How much frustration a ferromagnet on a modulated simple cubic lattice survives, J = (−1, J₂)

Spins 1/2 sit on an infinite simple cubic lattice with a periodic pattern of couplings. Its 3D cell has four sites (A1 to A4), and A3(1,0,0) is A3 shifted by (1,0,0) cells. Each cell's twelve bonds form two symmetry classes:
class 1, J₁ = −1: A1–A2, A1–A3(1,0,0), A1–A4, A2–A3(1,1,0), A2–A4(0,0,−1), A3–A4 (making a connected net)
class 2, J₂ > 0: A1–A2(1,0,1), A1–A3(1,1,1), A1–A4(1,1,0), A2–A3, A2–A4(0,1,0), A3–A4(−1,0,−1) (making a connected net)
H = Σ J Sᵢ·Sⱼ counts each bond once, with ħ = 1. Bound J₂*, the largest J₂ at which the fully polarized state is a ground state.

Bounds are rounded outwards (lower ones down, upper ones up), and a tiny safety margin can shift even round values. Gaps and percentages come from the printed bounds.

Let p₁, p₂ average the singlet projector Π = 1/4 − S·S by class. A cell's energy exceeds the polarized state's by 6p₁ − 6J₂p₂. Three spins obey aΠ₁₂ + bΠ₂₃ ≥ Π₁₃/(1/a + 1/b) for a, b > 0, like conductances in series. The path A1–A3(1,0,0)–A4(1,0,0)–A2(1,0,1) spans a class-2 bond. Sharing each ferromagnetic coupling among that path's symmetry copies gives 1/3 to each of its three class-1 bonds. So J₂* ≥ 1/(3 × 3) = 1/9.

To test magnons of long wavelength, tilt the spins by small angles proportional to u = 0, −1, 1, 2 on A1, A2, A3, A4, growing by 0, 0 and 6 per cell along the axes. A bond's Π is then proportional to (Δu)², and by class Σ(Δu)² is 3 × 1² + 2 × 2² + 3² = 20 and 2 × 2² + 3² + 2 × 5² + 7² = 116. So J₂* ≤ 20/116 = 5/29 < 0.173.

Each of these optimized states lies below the polarized one for J₂ over its entry, by interval arithmetic.
state | J₂* ≤
one magnon, with Bloch phases (0°, 1°, 1°) per cell | 0.172
16 unentangled spins, repeated by (2,2,4) (1,0,0) (0,1,0), with p₂ = 0.04 | 0.194
A search for compact bound states of two, three or four magnons found none that beats one magnon.

Spread the coefficients of 6p₁ − 6J₂p₂ over a cluster to make an operator W, perhaps with added terms whose weights cancel over equivalent places. If W ≥ 0, then summing its symmetry copies shows that no state lies below the polarized one, so J₂* ≥ J₂. Here are six of 33 clusters tried with tuned weights, each the best trade-off of bound and simplicity in its size range, except V, picked as a weaker contrast:
I, a square: A1, A2, A3, A4
II, A1 with three of its six neighbours and three further sites: A1, A2, A4, A3(1,0,0), A3, A2(0,−1,0), A4(0,0,−1)
III, a square with six of its 16 neighbours: A1, A2, A3, A4, A1(−1,0,0), A4(0,0,−1), A2(0,0,1), A3(1,0,0), A2(0,−1,0), A3(1,1,1)
IV, a square with eight of its 16 neighbours: A1, A2, A4(0,1,0), A3(1,1,1), A1(−1,0,0), A2(1,1,1), A1(0,1,0), A2(0,0,1), A3, A4(1,1,0), A4, A3(1,1,0)
V, A1 with its six neighbours and six further sites: A1, A2, A4, A3(1,0,0), A2(1,0,1), A4(1,1,0), A3(1,1,1), A2(0,0,1), A4(1,0,0), A3(1,1,0), A1(1,1,0), A1(1,0,1), A1(0,1,1)
VI, a square with ten of its 16 neighbours: A1, A2, A4(0,1,0), A3(1,1,1), A1(−1,0,0), A2(1,1,1), A1(0,1,0), A2(0,0,1), A3, A4(1,1,0), A4, A3(1,1,0), A1(0,1,1), A2(0,1,1)
The table has the best J₂ at which a search by Newton's method certified each, to 0.001, with the number of free weights in brackets.
cluster | sites | equal weights | tuned weights | added pair terms | added four-site terms | gap relative to 0.172 | seconds
I | 4 | 0.111 | 0.111 (1) | none free | none free | 35% | 0.1
II | 7 | 0.124 | 0.133 (1) | 0.142 (2) | none free | 17% | 0.2
III | 10 | 0.111 | 0.136 (6) | 0.142 (14) | 0.142 (84) | 17% | 6
IV | 12 | 0.040 | 0.136 (9) | 0.147 (22) | not run | 15% | 7
V | 13 | 0.083 | 0.111 (3) | 0.142 (11) | not run | 17% | 25
VI | 14 | 0.071 | 0.137 (11) | 0.149 (35) | not run | 13% | 32

At J₂ = 0.13, number the sites of II from 1 to 7 and share out these weights evenly:
Π, class 1, total 6: 3.8 over 1–2, 1–3, 1–4; 2.2 over 2–7, 3–5, 4–6
Π, class 2, total −0.78: −0.78 over 2–5, 3–6, 4–7
Interval Cholesky factorization proves W ≥ 0.0062 outside the polarized multiplet, where it vanishes, so J₂* ≥ 0.13. The table's 0.133 comes from a separate certificate at that J₂, with the weights tuned to seven decimals.

The best lower bound is the table's entry for VI with added pair terms, whose certificate isn't printed. So 0.149 ≤ J₂* ≤ 0.172. Cluster VI closes 62% of the distance from 1/9 to 0.172. No state tried beats the single magnon's 0.172, but the bounds leave room for one.